Pair binding on a seven-site cluster with 14 bonds in the repulsive Hubbard model, over a range of U

The seven sites have one orbital each, and the 14 bonds are 1–2–3–4–5–6, 1–4, 1–5, 1–6, 1–7, 2–5, 3–5, 3–6, 3–7 and 5–7. The Hamiltonian is H = −t Σ hᵢⱼ + U Σ nᵢ↑nᵢ↓, where hᵢⱼ = Σσ (c†ᵢσ cⱼσ + h.c.) hops along a bond. Here t = 1, so energies are in units of t.

E(N) is the lowest energy of this finite model with N electrons, and Δ = E(10) + E(8) − 2E(9) is negative when a pair binds. What is its sign throughout 2 ≤ U ≤ 4?

Lower bounds are rounded down, intervals where Δ's sign is proved are rounded inwards, and those that contain a change of sign outwards. Percentages come from the printed intervals.

The one-electron levels are −4.218, 0 (four times), 1.300 and 2.919, so nine free electrons leave an open shell, with seven in the four orbitals at 0. Values on a grid prove nothing in between, but each E is a minimum of functions linear in U, and so is concave. It therefore lies above the chord through any two lower bounds, between their points, and below the straight line ⟨H(U)⟩ of any one trial state, whose slope is that state's number of doubly occupied sites. The lower bounds below come from verified Cholesky factorizations (the numbers of multiplets are 1225 for N = 8, 735 for N = 9 and 441 for N = 10; 1.4 s in all), and the lines from the lowest state at each point, rounded upwards.

U | E(8) ≥ | line above E(8) | E(9) ≥ | line above E(9) | E(10) ≥ | line above E(10)
2 | −4.5700 | −8.0113 + 1.7208U | −2.7508 | −8.0876 + 2.6685U | −0.9637 | −8.1729 + 3.6047U
2.5 | −3.7333 | −7.801 + 1.6272U | −1.4376 | −7.9008 + 2.5854U | 0.8224 | −8.0277 + 3.5401U
3 | −2.9414 | −7.568 + 1.5423U | −0.1644 | −7.6901 + 2.5086U | 2.5770 | −7.8594 + 3.4789U
3.12 | −2.7575 | −7.5101 + 1.5234U | 0.1261 | −6.7223 + 2.1951U | 2.9936 | −7.8163 + 3.4648U
3.2 | −2.6361 | −7.4712 + 1.5111U | 0.3015 | −6.7089 + 2.1908U | 3.2673 | −6.8263 + 3.1543U
4 | −1.4725 | −7.0813 + 1.4023U | 2.0389 | −6.5787 + 2.1545U | 5.7788 | −6.7237 + 3.1257U

The lines above E(9) from U = 3.2 and 4 meet at U ≈ 3.58678, at a height of 1.1490. The rival chord, under the mean of E(8) and E(10), is at 1.2040 there and clears both ends too, so Δ > 0 on that whole interval. Between U = 3.12 and 3.2, the chord under E(9) minus the line −7.6632 + 2.4941U above the mean of E(8) and E(10) goes from 0.007708 to −0.01642, which gives Δ < 0 from 3.12 up to 3.145. Between U = 3.2 and 3.12, the chord under the mean of E(8) and E(10) minus the line −6.7089 + 2.1908U above E(9) goes from 0.01394 to −0.008346, which gives Δ > 0 from 3.2 down to 3.150. The points were chosen one at a time, each near the middle of a long stretch that was still open. Using every interval's chords and the lines from its two ends, they decide this much:

point added | proved | share of the range left open
2 and 4 | Δ < 0 on (2, 2.05); Δ > 0 on (3.63, 4) | 79%
3 | Δ < 0 on (2, 2.2) and (2.77, 3.05); Δ > 0 on (3.38, 4) | 45%
2.5 | Δ < 0 on (2, 3.05); Δ > 0 on (3.38, 4) | 17%
3.2 | Δ < 0 on (2, 3.096); Δ > 0 on (3.154, 4) | 2.9%
3.12 | Δ < 0 on (2, 3.145); Δ > 0 on (3.15, 4) | 0.25%

Δ changes sign somewhere in 3.145 ≤ U ≤ 3.150. Repulsion alone thus binds a pair here: at U = 2.5, two copies of the cluster gain at least 0.0352 (in units of t) by holding 8 and 10 electrons instead of 9 each.